What an optimal T2′ certificate looks like

Example 1: phosphaethyne with its C–H bond stretched to 1.20 Å, in cc-pVDZ

Phosphaethyne (CHP, SMILES C#P), with its C–H bond stretched from 1.06 to 1.20 Å. Its nuclei are fixed at these points, in Å:
C 0 0 1
P 0 0 −0.547
H 0 0 2.2
We keep 10 electrons in 31 localized RHF/cc-pVDZ orbitals, and freeze 12 core electrons. Filled in Hartree–Fock: 1 = σ(C–P), 2 = πx(C–P), 3 = πy(C–P), 4 = σ(C–H), 5 = sp(P). Empty: 6 = σ*(C–P), 7 = πx*(C–P), 8 = πy*(C–P), 9 = σ*(C–H). Outer (empty, and beyond the valence shells): 10–18 = s, px, py, pz, dxy, dyz, dz², dxz, dx²−y² on C; 19–27 = s, px, py, pz, dxy, dyz, dz², dxz, dx²−y² on P; 28–31 = s, px, py, pz on H.

H is the Hamiltonian in these orbitals, defined by its integrals rounded to doubles, and E₀ is its lowest singlet energy, in this finite basis and not the continuum. Energies are in millihartree, measured from the Hartree–Fock energy, rounded to −379.11634 hartree. Hartree–Fock means the solution that our iterations reach, which need not be the lowest. Bounds are proved, rounding errors included, and other numbers are only computed. The bounds are rounded outwards, and the windows between them come from the printed numbers. A solve can stop short of its optimum, usually by under 0.1 millihartree, so two solves of the same program can differ slightly.

A lower bound L comes from a semidefinite program that writes H − L as a sum of squares, plus terms that vanish at this electron number and spin. The P, Q and G conditions supply the squares O†O in which O is a sum of terms a_p a_q (P), of terms a†_p a†_q (Q), or of terms a†_p a_q and a constant (G). The T2′ condition supplies (C + u)†(C + u) + (C + v)(C + v)†, whose three-body parts cancel. Here C is a sum of cubic terms a†_p a_q a_r, and u and v are sums of single annihilators. We use the doublet part of T2′, in which C has spin ½ and is a sum of terms E_pq a_r, where E_pq = a†_p↑ a_q↑ + a†_p↓ a_q↓. The dual program minimizes the energy over one- and two-electron density matrices that give the vanishing terms a zero mean and no allowed square a negative one. No real state need have these relaxed density matrices. A square's mean is a quadratic form in its coefficients, so each condition says that this form's matrix has no negative eigenvalue. To write it, we normal-order the terms with respect to Hartree–Fock, and count distinct products of spin-orbital operators as orthonormal.

An upper bound comes from a trial state, for which we try two or more choices of orbitals and starting point, suggested by a rough solve with T2′, and keep the most promising. Apart from the bound, we compute the state's second-order perturbation correction, from a random sample of its terms if there are too many to sum. After the rough solve, each solve starts near the trial state's density matrices or from an earlier solution, so a relaxed value that hardly affects the lower bound can stay too close to the trial state's.

A selected-CI trial state of about 500,000 determinants in localized orbitals gives E₀ ≤ −281.1, and second-order perturbation theory would lower its energy by 2.7. P, Q and G give E₀ ≥ −351.3, so the window between the bounds is 70.2 wide. Adding T2′ gives E₀ ≥ −287.1, a window of 6.0.

Where the energy is. The pair energy of two occupied orbitals is the mean of the terms of H that move an electron from each into the empty orbitals.
pair (a selection) | in the trial state | relaxed, with P, Q and G | relaxed, with T2′ too
1,1: σ(C–P), σ(C–P) | −13.8 | −22.8 | −14.3
1,2: σ(C–P), πx(C–P) | −22.3 | −28.2 | −22.9
2,2: πx(C–P), πx(C–P) | −23.6 | −29.0 | −24.2
2,3: πx(C–P), πy(C–P) | −35.9 | −41.1 | −36.7
2,5: πx(C–P), sp(P) | −15.0 | −18.6 | −15.5
3,4: πy(C–P), σ(C–H) | −13.3 | −16.3 | −13.8
4,4: σ(C–H), σ(C–H) | −29.0 | −36.8 | −29.6
5,5: sp(P), sp(P) | −22.5 | −30.9 | −23.2

Where the slack is. The certificate isn't unique, since a conserved quantity such as N̂ times an annihilator can be moved between C and u and v. We move all of those out of C, which makes its coefficients traceless. A block's weight is the sum of its squared coefficients, its rank counts its orthogonal squares that weigh over 1 millihartree, and its slack is the mean of its squares in the trial state. The slacks add up to the window, apart from rounding. A spin multiplet of squares counts once in the rank, and in full in the weight. With T2′, the ranks can depend on how many squares our solver starts with, and need not be what the optimum requires. With P, Q and G alone:
block | rank | weight | slack
singlet P | 345 | 39000 | 13.06
triplet P | 285 | 75000 | 10.99
singlet Q | 6 | 460 | 2.09
triplet Q | 0 | under 1 | 0.00
singlet G | 124 | 38000 | 30.94
triplet G | 76 | 18000 | 13.00
With T2′:
block | rank | weight | slack
singlet P | 151 | 11000 | 0.11
triplet P | 102 | 11000 | 0.02
singlet Q | 1 | 16 | 0.01
triplet Q | 0 | under 1 | 0.00
singlet G | 18 | 3300 | 0.80
triplet G | 3 | 41 | 0.00
T2′ | 41 | 54000 | 4.96

Dressed annihilators. The Hartree–Fock state is annihilated by a_s if s is empty and by a†_s if s is filled. So call a_s the leading term of s, in u if s is empty and in v if it is filled. Let Z be the Gram matrix of the T2′ squares' coefficients, shared equally between the two spins, and let W be its block on the leading terms. Column s of Z W⁻¹ defines a square τ_s with the coefficient 1 on the leading term of s and 0 on the other leading terms. With no repulsion, W could be f − μ on the empty orbitals and μ − f on the filled ones, for the Fock matrix f and a Fermi level μ. The table compares them, for the valence orbitals and one outer orbital of each type. It then gives, in thousandths, the trial state's mean of the leading term's square alone (n_s or 1 − n_s, for one spin), its mean of τ_s, and the mean of τ_s at the relaxed density matrices of P, Q and G, where a negative value is a violation. We start the solver with each W_ss near |f_ss − μ|. We stop it once the bound has settled, so a W_ss that hardly affects the bound can still be well off its optimal value.
orbital (a selection) | f_ss | W_ss | leading term alone | τ_s | τ_s, relaxed
1 σ(C–P) | −856 | 478 | 19.2 | 0.59 | −13.0
2 πx(C–P) | −378 | 118 | 57.6 | 1.44 | −7.5
3 πy(C–P) | −378 | 118 | 57.6 | 1.44 | −7.6
4 σ(C–H) | −703 | 362 | 22.7 | 0.53 | −10.9
5 sp(P) | −576 | 270 | 29.4 | 0.84 | −14.2
6 σ*(C–P) | 581 | 448 | 16.1 | 0.34 | −5.5
7 πx*(C–P) | 152 | 79 | 50.8 | 1.32 | −13.1
8 πy*(C–P) | 152 | 79 | 50.8 | 1.31 | −13.1
9 σ*(C–H) | 481 | 344 | 15.2 | 0.30 | −3.0
10 outer s(C) | 1112 | 977 | 1.3 | 0.07 | −0.4
11 outer px(C) | 724 | 600 | 2.7 | 0.11 | −0.5
14 outer dxy(C) | 1417 | 1254 | 2.2 | 0.06 | −1.1
19 outer s(P) | 572 | 498 | 2.8 | 0.09 | −0.5
20 outer px(P) | 625 | 539 | 2.2 | 0.08 | −0.2
23 outer dxy(P) | 708 | 590 | 5.1 | 0.13 | −2.6
28 outer s(H) | 524 | 371 | 1.2 | 0.09 | 0.1
29 outer px(H) | 1675 | 1451 | 0.8 | 0.03 | −0.1

Off the diagonal:
orbitals (a selection) | f_st | W_st
1,5 (occupied) | −155 | 129
1,4 (occupied) | −110 | 89
4,5 (occupied) | 22 | −21
16,31 (empty) | 421 | 397
10,16 (empty) | 386 | 360
16,28 (empty) | 364 | 307
15,30 (empty) | −345 | −311

Double excitations. If the state has the amplitude t on the excitation i↑ j↓ → a↑ b↓, then to first order τ_a needs the term −t E_bj a_i and τ_i the term t E_jb a_a, in order to vanish on it. First-order perturbation theory with the diagonal of f gives t = −(ai|bj)/Δ, where Δ = f_aa + f_bb − f_ii − f_jj. The trial state's counterpart is ⟨a†_a↑ a†_b↓ a_j↓ a_i↑⟩.
i,j → a,b (a selection) | (ai|bj) | Δ | first-order t | trial state | coefficient in τ_a | in τ_i
1,1 → 6,6: σ(C–P), σ(C–P) → σ*(C–P), σ*(C–P) | 106 | 2874 | −0.037 | −0.041 | 0.041 | −0.038
1,2 → 6,7: σ(C–P), πx(C–P) → σ*(C–P), πx*(C–P) | 83 | 1967 | −0.042 | −0.043 | 0.045 | −0.040
2,1 → 6,7: πx(C–P), σ(C–P) → σ*(C–P), πx*(C–P) | 20 | 1967 | −0.010 | −0.019 | 0.015 | −0.017
2,2 → 8,8: πx(C–P), πx(C–P) → πy*(C–P), πy*(C–P) | 12 | 1060 | −0.011 | −0.016 | 0.019 | −0.014
2,2 → 23,23: πx(C–P), πx(C–P) → outer dxy(P), outer dxy(P) | 38 | 2172 | −0.017 | −0.016 | 0.020 | −0.014
2,3 → 7,8: πx(C–P), πy(C–P) → πx*(C–P), πy*(C–P) | 91 | 1060 | −0.086 | −0.087 | 0.112 | −0.094
2,4 → 7,9: πx(C–P), σ(C–H) → πx*(C–P), σ*(C–H) | 42 | 1714 | −0.025 | −0.023 | 0.027 | −0.021
3,2 → 7,8: πy(C–P), πx(C–P) → πx*(C–P), πy*(C–P) | 12 | 1060 | −0.011 | −0.039 | 0.037 | −0.031
3,3 → 6,6: πy(C–P), πy(C–P) → σ*(C–P), σ*(C–P) | 26 | 1918 | −0.014 | −0.018 | 0.024 | −0.015
3,3 → 8,8: πy(C–P), πy(C–P) → πy*(C–P), πy*(C–P) | 114 | 1060 | −0.108 | −0.143 | 0.168 | −0.140
4,2 → 7,9: σ(C–H), πx(C–P) → πx*(C–P), σ*(C–H) | 15 | 1714 | −0.009 | −0.020 | 0.020 | −0.014
4,3 → 9,12: σ(C–H), πy(C–P) → σ*(C–H), outer py(C) | −37 | 2286 | 0.016 | 0.016 | −0.019 | 0.014
4,4 → 7,7: σ(C–H), σ(C–H) → πx*(C–P), πx*(C–P) | 30 | 1710 | −0.018 | −0.017 | 0.022 | −0.025
4,4 → 9,9: σ(C–H), σ(C–H) → σ*(C–H), σ*(C–H) | 156 | 2368 | −0.066 | −0.090 | 0.084 | −0.074
4,4 → 28,28: σ(C–H), σ(C–H) → outer s(H), outer s(H) | 38 | 2454 | −0.015 | −0.018 | 0.016 | −0.014
5,3 → 8,27: sp(P), πy(C–P) → πy*(C–P), outer dx²−y²(P) | 34 | 1814 | −0.019 | −0.026 | 0.031 | −0.021
5,5 → 6,6: sp(P), sp(P) → σ*(C–P), σ*(C–P) | 46 | 2314 | −0.020 | −0.032 | 0.037 | −0.037
5,5 → 7,26: sp(P), sp(P) → πx*(C–P), outer dxz(P) | 37 | 2202 | −0.017 | −0.028 | 0.033 | −0.028
5,5 → 8,8: sp(P), sp(P) → πy*(C–P), πy*(C–P) | 49 | 1456 | −0.034 | −0.045 | 0.057 | −0.063
5,5 → 24,24: sp(P), sp(P) → outer dyz(P), outer dyz(P) | 58 | 2948 | −0.020 | −0.025 | 0.025 | −0.020

Other terms. These are the largest coefficients of E_pq a_r in some of the τ_s. Before each we give the integral (sr|pq), to which its product with a†_s contributes.

τ_1, led by σ(C–P):
p,q,r | (sr|pq) | coefficient
6,25,1: σ*(C–P), outer dz²(P), σ(C–P) | −124 | 0.10
1,1,1: σ(C–P), σ(C–P), σ(C–P) | 681 | −0.07
28,9,9: outer s(H), σ*(C–H), σ*(C–H) | 8 | −0.07
6,6,1: σ*(C–P), σ*(C–P), σ(C–P) | 543 | −0.07
9,16,1: σ*(C–H), outer dz²(C), σ(C–P) | −66 | 0.07
28,9,28: outer s(H), σ*(C–H), outer s(H) | 5 | −0.06
6,16,1: σ*(C–P), outer dz²(C), σ(C–P) | 37 | −0.06
16,16,1: outer dz²(C), outer dz²(C), σ(C–P) | 564 | −0.05

τ_9, led by σ*(C–H):
p,q,r | (sr|pq) | coefficient
30,4,30: outer py(H), σ(C–H), outer py(H) | −70 | −0.09
29,4,29: outer px(H), σ(C–H), outer px(H) | −70 | −0.09
31,9,28: outer pz(H), σ*(C–H), outer s(H) | 3 | 0.09
31,9,31: outer pz(H), σ*(C–H), outer pz(H) | 103 | 0.09
31,31,4: outer pz(H), outer pz(H), σ(C–H) | −102 | −0.09
9,4,28: σ*(C–H), σ(C–H), outer s(H) | −39 | 0.09
9,4,4: σ*(C–H), σ(C–H), σ(C–H) | 156 | 0.08
31,31,9: outer pz(H), outer pz(H), σ*(C–H) | 652 | 0.08

τ_27, led by outer dx²−y²(P):
p,q,r | (sr|pq) | coefficient
8,3,27: πy*(C–P), πy(C–P), outer dx²−y²(P) | −74 | −0.03
7,2,27: πx*(C–P), πx(C–P), outer dx²−y²(P) | −74 | −0.03
21,19,3: outer py(P), outer s(P), πy(C–P) | −37 | −0.03
20,19,2: outer px(P), outer s(P), πx(C–P) | 37 | 0.03
8,5,8: πy*(C–P), sp(P), πy*(C–P) | −36 | −0.03
7,5,7: πx*(C–P), sp(P), πx*(C–P) | 36 | 0.03
8,5,3: πy*(C–P), sp(P), πy(C–P) | 34 | 0.03
7,5,2: πx*(C–P), sp(P), πx(C–P) | −34 | −0.03

How the squares rebuild H. The term a†_s↑ a†_p↓ a_q↓ a_r↑ has the coefficient (sr|pq) in H. The T2′ squares supply it through products of a cubic term with a single operator from u or v, which can carry any of the four indices, and through products of two cubic terms. Up to rounding, the parts in each row add up to the integral.
integral (a selection) | value | single s | single r | single p | single q | two cubic terms | P | Q and G
(1,3|1,3) | 65 | 21 | 5 | 21 | 5 | 6 | 1 | 6
(1,3|10,12) | 41 | 15 | 8 | 2 | 1 | 9 | 0 | 5
(3,8|3,8) | 114 | 18 | 14 | 18 | 14 | 32 | 3 | 15
(4,9|4,9) | 156 | 27 | 31 | 27 | 31 | 10 | 19 | 10
(4,9|31,9) | 79 | −27 | 3 | 5 | 6 | 37 | 32 | 23
(4,29|9,29) | −70 | −9 | −27 | 1 | −26 | 2 | −10 | 0
(6,25|6,25) | 80 | −2 | 23 | −2 | 23 | 15 | 18 | 4
(9,31|9,31) | 103 | −2 | 34 | −2 | 34 | −8 | 49 | −1

Example 2: phosphaethene with its C–P bond stretched to 1.95 Å, in 6-31G

The definitions and methods carry over from above, with every symbol now referring to this example.

Phosphaethene (CH₃P, SMILES C=P), with its C–P bond stretched from 1.66 to 1.95 Å. Its nuclei are fixed at these points, in Å:
C 0.039 −1.261 0
P −0.108 0.684 0
H3 0.969 −1.803 0
H4 −0.856 −1.863 0
H5 1.269 0.978 0
We keep 12 electrons in 22 localized RHF/6-31G orbitals, and freeze 12 core electrons. Filled in Hartree–Fock: 1 = σ(C–P), 2 = πz(C–P), 3 = σ(C–H3), 4 = σ(C–H4), 5 = sp(P), 6 = σ(P–H5). Empty: 7 = σ*(C–P), 8 = πz*(C–P), 9 = σ*(C–H3), 10 = σ*(C–H4), 11 = σ*(P–H5). Outer (empty, and beyond the valence shells): 12–15 = s, px, py, pz on C; 16–19 = s, px, py, pz on P; 20 = s on H3; 21 = s on H4; 22 = s on H5.

Energies are in millihartree, measured from the Hartree–Fock energy, rounded to −380.19617 hartree.

A selected-CI trial state of about 500,000 determinants in localized orbitals gives E₀ ≤ −206.6, and second-order perturbation theory would lower its energy by 0.67. P, Q and G give E₀ ≥ −262.0, so the window between the bounds is 55.4 wide. Adding T2′ gives E₀ ≥ −209.3, a window of 2.7.

Where the energy is.
pair (a selection) | in the trial state | relaxed, with P, Q and G | relaxed, with T2′ too
1,1: σ(C–P), σ(C–P) | −14.5 | −19.2 | −14.8
1,2: σ(C–P), πz(C–P) | −23.8 | −28.7 | −24.1
2,2: πz(C–P), πz(C–P) | −33.6 | −35.8 | −33.6
2,3: πz(C–P), σ(C–H3) | −7.3 | −9.7 | −7.4
2,4: πz(C–P), σ(C–H4) | −7.3 | −9.5 | −7.4
2,5: πz(C–P), sp(P) | −6.4 | −9.2 | −6.5
3,3: σ(C–H3), σ(C–H3) | −18.1 | −23.7 | −18.3
5,5: sp(P), sp(P) | −9.6 | −15.4 | −9.8
6,6: σ(P–H5), σ(P–H5) | −17.3 | −20.8 | −17.4

Where the slack is. With P, Q and G alone:
block | rank | weight | slack
singlet P | 134 | 11000 | 6.36
triplet P | 99 | 17000 | 5.37
singlet Q | 14 | 1200 | 4.29
triplet Q | 1 | 29 | 0.12
singlet G | 98 | 17000 | 28.13
triplet G | 59 | 9700 | 11.08
With T2′:
block | rank | weight | slack
singlet P | 59 | 4700 | 0.05
triplet P | 41 | 2600 | 0.01
singlet Q | 2 | 210 | 0.05
triplet Q | 0 | under 1 | 0.00
singlet G | 15 | 1500 | 0.29
triplet G | 6 | 120 | 0.00
T2′ | 25 | 24000 | 2.19

Dressed annihilators.
orbital (a selection) | f_ss | W_ss | leading term alone | τ_s | τ_s, relaxed
1 σ(C–P) | −633 | 300 | 27.4 | 0.57 | −11.9
2 πz(C–P) | −321 | 85 | 107.1 | 1.28 | −13.8
3 σ(C–H3) | −733 | 378 | 14.8 | 0.28 | −7.4
4 σ(C–H4) | −729 | 374 | 14.9 | 0.27 | −7.5
5 sp(P) | −539 | 227 | 14.8 | 0.56 | −8.4
6 σ(P–H5) | −618 | 317 | 16.2 | 0.22 | −5.9
7 σ*(C–P) | 286 | 222 | 28.4 | 0.52 | −12.5
8 πz*(C–P) | 68 | 38 | 103.1 | 1.39 | −18.4
9 σ*(C–H3) | 613 | 506 | 11.3 | 0.12 | −4.1
10 σ*(C–H4) | 608 | 500 | 11.3 | 0.12 | −3.9
11 σ*(P–H5) | 395 | 332 | 16.6 | 0.19 | −7.7
12 outer s(C) | 1098 | 988 | 1.4 | 0.04 | −0.5
13 outer px(C) | 803 | 738 | 2.5 | 0.06 | −1.3
16 outer s(P) | 438 | 395 | 3.4 | 0.06 | −0.5
17 outer px(P) | 455 | 422 | 2.7 | 0.06 | −0.5
20 outer s(H3) | 850 | 742 | 1.5 | 0.03 | 0.0

Off the diagonal:
orbitals (a selection) | f_st | W_st
5,6 (occupied) | −150 | 134
1,5 (occupied) | −128 | 108
3,4 (occupied) | −118 | 106
1,4 (occupied) | −110 | 95
9,20 (empty) | 399 | 330
11,22 (empty) | 324 | 269
8,15 (empty) | −139 | −75
7,14 (empty) | −132 | −95

Double excitations.
i,j → a,b (a selection) | (ai|bj) | Δ | first-order t | trial state | coefficient in τ_a | in τ_i
1,1 → 7,7: σ(C–P), σ(C–P) → σ*(C–P), σ*(C–P) | 121 | 1838 | −0.066 | −0.088 | 0.090 | −0.087
1,2 → 7,8: σ(C–P), πz(C–P) → σ*(C–P), πz*(C–P) | 94 | 1308 | −0.072 | −0.074 | 0.092 | −0.095
1,3 → 7,9: σ(C–P), σ(C–H3) → σ*(C–P), σ*(C–H3) | 43 | 2265 | −0.019 | −0.019 | 0.020 | −0.017
1,4 → 7,10: σ(C–P), σ(C–H4) → σ*(C–P), σ*(C–H4) | 44 | 2256 | −0.020 | −0.020 | 0.021 | −0.019
1,5 → 7,7: σ(C–P), sp(P) → σ*(C–P), σ*(C–P) | −11 | 1744 | 0.006 | 0.020 | −0.023 | 0.023
2,1 → 7,8: πz(C–P), σ(C–P) → σ*(C–P), πz*(C–P) | 16 | 1308 | −0.012 | −0.039 | 0.022 | −0.032
2,2 → 8,8: πz(C–P), πz(C–P) → πz*(C–P), πz*(C–P) | 123 | 778 | −0.158 | −0.260 | 0.297 | −0.243
2,3 → 8,9: πz(C–P), σ(C–H3) → πz*(C–P), σ*(C–H3) | 41 | 1735 | −0.024 | −0.024 | 0.026 | −0.024
2,4 → 8,10: πz(C–P), σ(C–H4) → πz*(C–P), σ*(C–H4) | 41 | 1726 | −0.024 | −0.024 | 0.027 | −0.024
3,2 → 8,9: σ(C–H3), πz(C–P) → πz*(C–P), σ*(C–H3) | 13 | 1735 | −0.007 | −0.021 | 0.021 | −0.015
3,3 → 9,9: σ(C–H3), σ(C–H3) → σ*(C–H3), σ*(C–H3) | 157 | 2692 | −0.058 | −0.079 | 0.071 | −0.062
3,3 → 20,20: σ(C–H3), σ(C–H3) → outer s(H3), outer s(H3) | 72 | 3166 | −0.023 | −0.026 | 0.023 | −0.019
4,2 → 8,10: σ(C–H4), πz(C–P) → πz*(C–P), σ*(C–H4) | 13 | 1726 | −0.008 | −0.022 | 0.021 | −0.015
4,4 → 10,10: σ(C–H4), σ(C–H4) → σ*(C–H4), σ*(C–H4) | 157 | 2674 | −0.059 | −0.080 | 0.071 | −0.061
4,4 → 21,21: σ(C–H4), σ(C–H4) → outer s(H4), outer s(H4) | 72 | 3174 | −0.023 | −0.025 | 0.023 | −0.019
5,5 → 7,7: sp(P), sp(P) → σ*(C–P), σ*(C–P) | 48 | 1650 | −0.029 | −0.038 | 0.042 | −0.058
5,5 → 8,8: sp(P), sp(P) → πz*(C–P), πz*(C–P) | 35 | 1214 | −0.029 | −0.029 | 0.032 | −0.056
5,5 → 11,11: sp(P), sp(P) → σ*(P–H5), σ*(P–H5) | 43 | 1868 | −0.023 | −0.033 | 0.034 | −0.042
5,5 → 16,16: sp(P), sp(P) → outer s(P), outer s(P) | 37 | 1954 | −0.019 | −0.023 | 0.024 | −0.014
5,6 → 11,11: sp(P), σ(P–H5) → σ*(P–H5), σ*(P–H5) | −14 | 1947 | 0.007 | 0.026 | −0.025 | 0.030
6,6 → 11,11: σ(P–H5), σ(P–H5) → σ*(P–H5), σ*(P–H5) | 134 | 2026 | −0.066 | −0.098 | 0.085 | −0.094
6,6 → 22,22: σ(P–H5), σ(P–H5) → outer s(H5), outer s(H5) | 75 | 3206 | −0.023 | −0.025 | 0.024 | −0.014

Other terms.

τ_1, led by σ(C–P):
p,q,r | (sr|pq) | coefficient
5,5,7: sp(P), sp(P), σ*(C–P) | −76 | 0.13
20,9,9: outer s(H3), σ*(C–H3), σ*(C–H3) | 8 | −0.12
21,10,10: outer s(H4), σ*(C–H4), σ*(C–H4) | 8 | −0.12
18,18,7: outer py(P), outer py(P), σ*(C–P) | −43 | 0.11
8,2,7: πz*(C–P), πz(C–P), σ*(C–P) | 94 | −0.11
9,9,7: σ*(C–H3), σ*(C–H3), σ*(C–P) | 116 | −0.11
11,11,7: σ*(P–H5), σ*(P–H5), σ*(C–P) | −55 | 0.11
10,10,7: σ*(C–H4), σ*(C–H4), σ*(C–P) | 114 | −0.10

τ_4, led by σ(C–H4):
p,q,r | (sr|pq) | coefficient
21,10,21: outer s(H4), σ*(C–H4), outer s(H4) | −73 | 0.22
21,21,4: outer s(H4), outer s(H4), σ(C–H4) | 489 | −0.21
21,10,10: outer s(H4), σ*(C–H4), σ*(C–H4) | −33 | 0.19
10,10,4: σ*(C–H4), σ*(C–H4), σ(C–H4) | 642 | −0.19
21,21,10: outer s(H4), outer s(H4), σ*(C–H4) | −111 | 0.19
4,4,4: σ(C–H4), σ(C–H4), σ(C–H4) | 695 | −0.12
10,21,4: σ*(C–H4), outer s(H4), σ(C–H4) | 128 | −0.09
10,10,10: σ*(C–H4), σ*(C–H4), σ*(C–H4) | −21 | 0.08

τ_7, led by σ*(C–P):
p,q,r | (sr|pq) | coefficient
5,5,1: sp(P), sp(P), σ(C–P) | −76 | −0.12
2,8,1: πz(C–P), πz*(C–P), σ(C–P) | 94 | 0.10
8,2,1: πz*(C–P), πz(C–P), σ(C–P) | 94 | 0.09
22,22,5: outer s(H5), outer s(H5), sp(P) | 9 | 0.09
7,1,1: σ*(C–P), σ(C–P), σ(C–P) | 121 | 0.09
6,6,5: σ(P–H5), σ(P–H5), sp(P) | 10 | 0.08
6,6,1: σ(P–H5), σ(P–H5), σ(C–P) | −55 | −0.08
9,9,1: σ*(C–H3), σ*(C–H3), σ(C–P) | 116 | 0.08

τ_11, led by σ*(P–H5):
p,q,r | (sr|pq) | coefficient
6,6,11: σ(P–H5), σ(P–H5), σ*(P–H5) | 517 | 0.11
6,6,6: σ(P–H5), σ(P–H5), σ(P–H5) | −74 | −0.10
6,6,5: σ(P–H5), σ(P–H5), sp(P) | 61 | 0.10
22,22,5: outer s(H5), outer s(H5), sp(P) | 47 | 0.10
5,5,5: sp(P), sp(P), sp(P) | −23 | −0.09
11,6,6: σ*(P–H5), σ(P–H5), σ(P–H5) | 134 | 0.08
22,22,6: outer s(H5), outer s(H5), σ(P–H5) | −145 | −0.08
11,11,6: σ*(P–H5), σ*(P–H5), σ(P–H5) | −65 | −0.08

How the squares rebuild H.
integral (a selection) | value | single s | single r | single p | single q | two cubic terms | P | Q and G
(1,2|1,2) | 36 | 11 | 1 | 11 | 1 | 5 | 0 | 7
(1,2|7,8) | 26 | 11 | 3 | 5 | 2 | 5 | 0 | 0
(2,5|2,5) | 40 | −1 | 15 | −1 | 15 | −2 | 0 | 14
(2,5|8,5) | −37 | 0 | −13 | −2 | −14 | −2 | 0 | −4
(2,5|16,19) | 36 | 13 | 12 | 6 | −2 | 6 | 0 | 0
(3,20|9,20) | −73 | −11 | −24 | 1 | −24 | 1 | −15 | −1
(4,10|4,10) | 157 | 22 | 40 | 22 | 40 | −2 | 18 | 18
(6,11|6,11) | 134 | 25 | 31 | 25 | 31 | −5 | 12 | 14
(6,22|11,22) | −76 | −11 | −27 | −1 | −22 | 3 | −19 | 0
(10,21|10,21) | 86 | −5 | −22 | −5 | −22 | −12 | 150 | 0
(11,22|11,22) | 88 | −1 | −1 | −1 | −1 | −1 | 93 | 0